Band minimum with Raman-type spin–orbit coupling, in a hexagonal lattice with plane group p3

A spin-½ particle in the infinite plane has H = p² + 0.6 p₁σy + 0.1 σz + V, where p₁ and p₂ are the components of −i∇ along ∇x and across it (on the side of ∇y), and

V = −0.5 C₁ − 0.2 C₂ − 0.3 C₃
C₁ = sin x − sin y − sin(x − y)
C₂ = sin(2x − y) − sin(x − 2y) − sin(x + y)
C₃ = cos 2x + cos 2y + cos(2x − 2y)

The coordinates are the phases bᵢ·r of the cell's reciprocal basis, so ∇² = ∂x² + ∂x∂y + ∂y², with energies in units of ħ²b₁²/2m. Reciprocal vectors G = (h, j) have integer entries, and |G|² = h² + hj + j². Bound its least energy E₁ over all Bloch vectors. Γ is the point k = 0.

Bounds are rounded outwards (lower ones down, upper ones up), and squared distances are rounded up. Percentages come from the printed numbers.

Term by term V ≥ −(0.5×3 + 0.2×3 + 0.3×3) = −3, and subdividing the cell proves V ≥ v = −1.28. First bound E₀, the least energy of p² + V, whose eigenfunction is positive and so fully symmetric.

function | t = p² | mean square
f₁ = 1 | 0 | 1
f₂ = cos x + cos y + cos(x − y) | 1 | 3/2
f₃ = sin x − sin y − sin(x − y) | 1 | 3/2
f₄ = cos(2x − y) + cos(x − 2y) + cos(x + y) | 3 | 3/2
f₅ = sin(2x − y) − sin(x − 2y) − sin(x + y) | 3 | 3/2
f₆ = cos 2x + cos 2y + cos(2x − 2y) | 4 | 3/2
f₇ = cos(3x − y) + cos(2x − 3y) + cos(x + 2y) | 7 | 3/2
f₈ = sin(3x − y) − sin(2x − 3y) − sin(x + 2y) | 7 | 3/2
f₉ = cos(3x − 2y) + cos(2x + y) + cos(x − 3y) | 7 | 3/2
f₁₀ = sin(3x − 2y) − sin(2x + y) − sin(x − 3y) | 7 | 3/2
f₁₁ = sin 3x − sin 3y − sin(3x − 3y) | 9 | 3/2

C₁f₁ = f₃
C₂f₁ = f₅
C₃f₁ = f₆
Vf₁ = −0.5 f₃ − 0.2 f₅ − 0.3 f₆
C₁f₃ = (3/2) f₁ − f₂ + f₄ − (1/2) f₆
C₂f₃ = −(1/2) f₇ + (1/2) f₉
C₃f₃ = −(1/2) f₃ − (1/2) f₈ + (1/2) f₁₀ + (1/2) f₁₁
Vf₃ = −0.75 f₁ + 0.5 f₂ + 0.15 f₃ − 0.5 f₄ + 0.25 f₆ + 0.1 f₇ + 0.15 f₈ − 0.1 f₉ − 0.15 f₁₀ − 0.15 f₁₁

Orthogonal to f₁ and f₃, p² + V ≥ t + v ≥ 1 − 1.28 = −0.28. So E = −0.564 is a lower bound if the Schur complement of p² + V − E on f₁ and f₃ is nonnegative. Each other function lowers that by at most the product of its couplings over t + v − E, which leaves [[a, b], [b, c]], with
a = 0.564 − 0.06/2.284 − 0.135/3.284 ≥ 0.4966
c = 2.571 − 0.375/0.284 − 0.375/2.284 − 0.09375/3.284 − 0.0975/6.284 − 0.03375/8.284 ≥ 1.0382
|b| = |−0.75 + 0.1125/3.284| ≤ 0.7158
As a > 0 and ac ≥ b², E₀ ≥ −0.564. From above, f₁ + u f₃ has energy (−1.5 u + 1.725 u²)/(1 + 1.5 u²), and u = 0.35 gives E₀ ≤ −0.264. More functions give −0.3400 ≤ E₀ ≤ −0.3399.

Without V the least energy is min [p² − √(0.36 p² + 0.01)] = −53/450, so E₁ ≥ −1.398. Multiplying the minimizing spinor plane wave by that eigenfunction gives E₁ ≤ E₀ − 53/450 ≤ −0.457. Completing squares, H = (p₁ + 0.3σy)² + p₂² − 0.09 + 0.1σz + V. A gauge field, even a matrix one, can't bring the kinetic energy below that of the spinor's modulus, so this diamagnetic inequality gives E₁ ≥ E₀ − 0.09 − 0.1 ≥ −0.530. Or give a share s of p² to the spin terms and the rest to V, and add the two parts' least energies. These rows include the best of s = 0.1, 0.2, …, 0.9:

s | spin part ≥ | lattice part ≥ | E₁ ≥
0.2 | −0.456 | −0.398 | −0.854
0.4 | −0.237 | −0.474 | −0.711
0.6 | −0.167 | −0.576 | −0.743

The zone is a polygon with corners (2/3, −1/3), (1/3, 1/3), (1/3, −2/3), (−1/3, 2/3), (−1/3, −1/3) and (−2/3, 1/3). Keep 146 spinor waves, and use H ≥ p² − 0.6 |p| − 1.38 on the rest, with |p| ≥ |G| − max |k|, in a Schur complement at energy 0.4, to get a lower matrix. Cut the domain into cells, and let μ be the lower matrix's least eigenvalue at k, which is at most the lowest band there. For any point c, μ − |k − c|² is concave in k, so its least value at the corners bounds the whole cell. With rounded entries, eight triangles give E₁ ≥ −0.713:

corners | μ there | c | squared distance to c | least difference
(0, 0), (−1/3, −1/3), (−2/3, 1/3) | −0.482, −0.457, −0.457 | (−0.31, 0) | 0.097, 0.120, 0.120 | −0.579
(0, 0), (−1/3, 2/3), (−2/3, 1/3) | −0.482, −0.457, −0.457 | (−0.31, 0.31) | 0.097, 0.120, 0.120 | −0.579
(1/6, 1/6), (−1/3, 2/3), (0, 0) | −0.477, −0.457, −0.482 | (−0.15, 0.31) | 0.076, 0.096, 0.073 | −0.555
(1/6, 1/6), (1/3, 1/3), (−1/3, 2/3) | −0.477, −0.457, −0.457 | (0, 0.46) | 0.065, 0.085, 0.085 | −0.542
(2/3, −1/3), (−1/3, −1/3), (0, 0) | −0.457, −0.457, −0.482 | (0.17, −0.33) | 0.246, 0.256, 0.082 | −0.713
(2/3, −1/3), (1/6, 1/6), (0, 0) | −0.457, −0.477, −0.482 | (0.31, −0.15) | 0.096, 0.076, 0.073 | −0.555
(2/3, −1/3), (1/3, −2/3), (−1/3, −1/3) | −0.457, −0.457, −0.457 | (0.17, −0.33) | 0.246, 0.086, 0.256 | −0.713
(2/3, −1/3), (1/3, 1/3), (1/6, 1/6) | −0.457, −0.457, −0.477 | (0.46, 0) | 0.085, 0.085, 0.065 | −0.542

Ritz's value at about (0.258, 0), found by the bisection below, gives E₁ ≤ −0.485005. The slack is the distance to the best upper bound, as a share of E₀ − E₁ ≈ 0.145. Now bisect the worst cell repeatedly, each half keeping its parent's bound if that is better. Here the corner values and distances aren't rounded.

method | E₁ ≥ | slack | time
diamagnetic | −0.530 | 31% | –
sharing, s = 0.4 | −0.711 | 156% | –
four triangles | −0.790 | 210% | 81 ms
eight triangles | −0.707 | 153% | 0.2 s
30 triangles | −0.519 | 23% | 0.96 s
120 triangles | −0.4869 | 1.3% | 4.2 s
500 triangles | −0.485010 | 0.0034% | 18 s

So −0.485010 ≤ E₁ ≤ −0.485005. At Γ the band is at least −0.4812, so the minimum isn't there. The spin terms gain between 1.23 and 1.24 times what they do without V. At other couplings:

spin–orbit terms times | E₀ − E₁ | without V | a near-best k
0.5 | [0.109, 0.110] | 0.100 | (0, 0)
1 | [0.145, 0.146] | 0.118 | (0.26, 0)
1.5 | [0.254, 0.255] | 0.215 | (−0.50, 0)